⁸Be in Elliott's model with Majorana exchange and spin–orbit coupling: Casimir bounds

⁸Be is modelled as two protons and two neutrons in the p shell, a finite basis of three oscillator orbitals, outside ⁴He. In MeV,
H = −0.2 Q·Q − 0.5 M − 2 Σl·s,
where Q = Σ √(16π/5) r²Y₂ is Elliott's quadrupole operator within the shell (oscillator length 1), M sums the exchange of positions over all pairs, and Σl·s is the spin–orbit coupling. Bound the ground-state energy E.

Bounds are rounded outwards (lower ones down, upper ones up). Gaps come from the printed numbers.

E is at least the sum of the terms' separate minima, which group theory bounds. Q·Q = 4C − 3L(L + 1) ≤ 4C, with the SU(3) Casimir C = λ² + μ² + λμ + 3λ + 3μ. The orbital symmetry is a Young diagram of 4 boxes, with at most four columns (for the four spin–isospin states). Its greatest C comes from giving its rows to orbitals (n_z, n_x, n_y) in an extreme order, with λ = Σ(n_z − n_x) and μ = Σ(n_x − n_y). For [4],
4·(1,0,0) = (4, 0, 0), so (λ, μ) = (4, 0) and C = 28.
M is fixed by the diagram, as pairs in a row minus pairs in a column: 6 − 0 = 6.
The four diagrams are:
diagram | quanta | (λ, μ) | C | M | −0.8 C − 0.5 M
[4] | (4, 0, 0) | (4, 0) | 28 | 6 | −25.4
[3 1] | 3·(1,0,0) + (0,1,0) = (3, 1, 0) | (2, 1) | 16 | 2 | −13.8
[2 2] | 2·(1,0,0) + 2·(0,1,0) = (2, 2, 0) | (0, 2) | 10 | 0 | −8
[2 1 1] | 2·(1,0,0) + (0,1,0) + (0,0,1) = (2, 1, 1) | (1, 0) | 4 | −2 | −2.2

Next, l·s is 1/2 in p3/2 and −1 in p1/2. Filling in that order with protons and with neutrons, Σl·s ≤ 2·[2·(1/2)] = 2. Together, E ≥ −25.4 − 2·2 = −29.4 MeV.

The density-matrix conditions DQG (⟨O†O⟩ ≥ 0 for O quadratic in the nucleon operators) and T1, T2 (⟨O†O + OO†⟩ ≥ 0 for cubic O) treat the terms together. The caps Q·Q ≤ 112, M ≤ 6 and Σl·s ≤ 2 can be added to them. Gaps to the best upper bound are shares of the quadrupole energy's cap, 22.4 MeV, and the relaxations' means are uncertified.
method | bound | gap | ⟨Q·Q⟩ | ⟨M⟩ | ⟨Σl·s⟩ | time
separate minima | ≥ −29.40 | 15% | – | – | – | –
DQG | ≥ −26.26 | 0.54% | 108.88 | 5.77 | 0.80 | 20 ms
DQG, caps | ≥ −26.26 | 0.54% | 108.88 | 5.77 | 0.80 | 20 ms
DQG, T1, T2 | ≥ −26.17 | 0.13% | 109.13 | 5.79 | 0.72 | 50 ms
DQG, T1, T2, caps | ≥ −26.17 | 0.13% | 109.13 | 5.79 | 0.72 | 60 ms
Hartree–Fock | ≤ −21.37 | – | 85.29 | 5.70 | 0.74 | 30 ms
diagonalization | ≤ −26.14 | – | 109.18 | 5.79 | 0.71 | 7 ms

With T1 and T2, the caps add nothing to these digits. In the best trial state, the terms fall short of their caps by 0.2·(112 − 109.18) ≈ 0.56 MeV (Q·Q), 0.5·(6 − 5.79) ≈ 0.11 MeV (M) and 2·(2 − 0.71) ≈ 2.58 MeV (Σl·s). In all, −26.17 ≤ E ≤ −26.14 MeV, with the lower bound from the row for DQG, T1 and T2, whose own certificate isn't printed. Any other diagram raises the separate minima by at least 11.6, and E is at most 3.26 above them, so the ground state has weight at least 1 − 3.26/11.6 ≥ 0.71 in [4].